Can one electron bind four equal nuclei as a square, in a π state? Bounding the critical charge with a few certificates

An electron moves around these fixed nuclei, whose positions in bohr are R times these (x, y, z):
  1: charge 1 at (0.5, 0.5, 0)
  2: charge 1 at (−0.5, 0.5, 0)
  3: charge 1 at (−0.5, −0.5, 0)
  4: charge 1 at (0.5, −0.5, 0)
E(R) is the lowest level that is odd in z. In atomic units, without the constant repulsion between the nuclei, H = −∇²/2 + V, where V is the sum over the nuclei of −(charge)/(distance from the nucleus). The lowest such state is χ = z times a positive function, as it has no nodes beyond those that its symmetry forces. Since ∇²χ = 0, ∇²(χf) = χΔf, where Δf = ∇²f + 2∇χ·∇f/χ.

The nuclei repel with an energy C/R, where C, the sum of their inverse distances at R = 1, is just over 5.414. If every nucleus has charge Z ≤ 2 instead, and all distances are divided by Z, the total energy is Z²(E(R) + ZC/R). An atom and bare nuclei far apart have −Z²/8 in this symmetry. So the shape is bound only if
  ZC < −R(E(R) + 1/8).
Variational calculations with many Gaussians find the right side largest near R = 8.4, where E ≈ −0.4790 makes it 2.974 (computed). So the condition can be met up to about Z = 0.549. The task is to prove, without a basis set, that the right side is at most K = 3.07 for every R up to 30.

A few values of R are enough. With lengths in units of R, R²H is the kinetic energy plus R times a fixed potential, so R²E(R) is a minimum of linear functions of R. It is therefore concave, and lies above its chords. It is 0 at R = 0. The claim is that it lies above the parabola −R²/8 − KR. If a proved bound E ≥ e puts it above by a margin
  m = R²(1/8 + e) + KR,
call √(8m) that point's radius. The chord between two points R₁ < R₂ stays above the parabola if R₂ − R₁ is at most the sum of their radii, since the tangent from each point touches the parabola one radius away. So it is enough to cover the range from 0 to 30 with intervals of these radii, the last of them centred at 30 or beyond.

The local energy of φ = χ exp(−S) is
  W = Hφ/φ = V + ΔS/2 − |∇S|²/2.
For any state ψ of this symmetry, integration by parts gives ⟨ψ|H − W|ψ⟩ = ∫|∇ψ − ψ∇φ/φ|²/2 ≥ 0, so E ≥ inf W (Barta's inequality). Here S must be finite inside the region. It may have cusps, but no kink across a surface, which would add a delta function to W. “Proved” means that W ≥ the bound was verified for all configurations by interval arithmetic on boxes, with 1/r as a coordinate far away, and with each pole bounded through its coefficient. Proved bounds on E, and their radii, are rounded down.

Terms that are alike share a coefficient, and are written as sums:
  Σ is over all the nuclei
  Σ_K is over the pairs (1, 2), (1, 4), (2, 3) and (3, 4), 1.0R apart
  Σ_L is over the pairs (1, 3) and (2, 4), 1.4R apart
Inside a sum, a is the electron's distance from the first nucleus and b from the second. So |∇a| = 1 and Δa = 4/a, and c = ∇a·∇b is the cosine of the angle between the directions to the two nuclei. Also r² = x² + y² + z².

Each new term in S comes from a scan of simple ones, with constants sized from the charges and the variational calculation at that R. Every candidate in turn is added, with all the coefficients roughly optimized, and one is picked by how much of the gap to the computed E it closes, with a penalty for its length. The other candidates shown are sampled afterwards, favouring those that gain, but leaving out any that beat it or nearly tie.

Round 1. Try R = 2. There E ≈ −1.18 (computed), which would allow a radius of 3.9. With only the term Σ(a), S loses too much of the margin. Try about 16 candidates for another term, including these:
  term | best bound | radius
  ln(Σ(exp(−a))) | −1.222 | 3.7
  ln(Σ(exp(−0.6a))) | −1.207 | 3.8
  ln(Σ(1/(10 + a)²)) | −1.259 | 3.6
Keep ln(Σ(exp(−0.6a))).
With S = 0.17 Σ(a) − 1.1 ln(Σ(exp(−0.6a))), E ≥ −1.21 is proved.
So m = 2²(1/8 − 1.21) + 3.07×2 ≈ 1.80, and the radius is at least 3.7, which reaches from 0 to 5.7. The intervals now reach R = 5.7.

Round 2. Step beyond the intervals by about the last radius, and try R = 9. There E ≈ −0.4551 (computed), which would allow a radius of 2.7. The terms so far give at best −0.498 (computed), which loses too much of the margin. Try about 90 candidates for another term, including these:
  term | best bound | radius
  Σ_K((a − b)²) | −0.470 | none
  ln(Σ(exp(−0.25a))) | −0.463 | 1.4
  Σ_K((a − b)²/(a + b)²) | −0.498 | none
Keep ln(Σ(exp(−0.25a))). That is still too low, so try about 70 candidates for another term, including these:
  term | best bound | radius
  Σ_L(ln(5 + (a − b)²)) | −0.4617 | 1.7
  Σ_L(ln(50 + (a − b)²)) | −0.4602 | 2.0
  x²y²/(50 + r²)³ | −0.4604 | 1.9
Keep Σ_L(ln(50 + (a − b)²)).
With S = 0.025 Σ(a) + 0.04 ln(Σ(exp(−0.6a))) − 2.7 ln(Σ(exp(−0.25a))) + 0.1 Σ_L(ln(50 + (a − b)²)), E ≥ −0.4605 is proved.
So m = 9²(1/8 − 0.4605) + 3.07×9 ≈ 0.455, and the radius is at least 1.9, which reaches from 7.1 to 10.9. That leaves a hole between 5.7 and 7.1.

Round 3. Try R = 6.4, inside the hole. There E ≈ −0.583 (computed), which would allow a radius of 2.7.
With S = 0.015 Σ(a) + 0.01 ln(Σ(exp(−0.6a))) − 3.3 ln(Σ(exp(−0.25a))) + 0.13 Σ_L(ln(50 + (a − b)²)), E ≥ −0.59 is proved.
So m = 6.4²(1/8 − 0.59) + 3.07×6.4 ≈ 0.602, and the radius is at least 2.1, which reaches from 4.3 to 8.5. The intervals now reach R = 10.9.

Round 4. Step beyond the intervals by about the last radius, and try R = 13. There E ≈ −0.3463 (computed), which would allow a radius of 4.5.
With S = 0.024 Σ(a) + 0.04 ln(Σ(exp(−0.6a))) − 2.3 ln(Σ(exp(−0.25a))) + 0.07 Σ_L(ln(50 + (a − b)²)), E ≥ −0.3521 is proved.
So m = 13²(1/8 − 0.3521) + 3.07×13 ≈ 1.53, and the radius is at least 3.4, which reaches from 9.6 to 16.4. The intervals now reach R = 16.4.

Round 5. Step beyond the intervals by about the last radius, and try R = 19. There E ≈ −0.2691 (computed), which would allow a radius of 7.1.
With S = 0.015 Σ(a) − 0.008 ln(Σ(exp(−0.6a))) − 2 ln(Σ(exp(−0.25a))) + 0.04 Σ_L(ln(50 + (a − b)²)), E ≥ −0.2738 is proved.
So m = 19²(1/8 − 0.2738) + 3.07×19 ≈ 4.61, and the radius is at least 6, which reaches from 13 to 25. The intervals now reach R = 25.

Round 6. The end of the range needs a certificate of its own, so try R = 30. There E ≈ −0.2151 (computed), which would allow a radius of 9.4.
With S = 0.009 Σ(a) + 1.21 ln(Σ(exp(−0.6a))) − 4.9 ln(Σ(exp(−0.25a))) + 0.02 Σ_L(ln(50 + (a − b)²)), E ≥ −0.219 is proved.
So m = 30²(1/8 − 0.219) + 3.07×30 ≈ 7.50, and the radius is at least 7.7, which reaches from 22.3 to 37.7. The intervals now reach R = 37.7.

These 6 certificates prove E(R) ≥ −1/8 − 3.07/R for all R ≤ 30. So at none of those sizes can one electron bind this shape if 0.568 ≤ Z ≤ 2, where the lower end is just over K/C. In particular, H₄³⁺ is not bound in this shape and state at any of these sizes.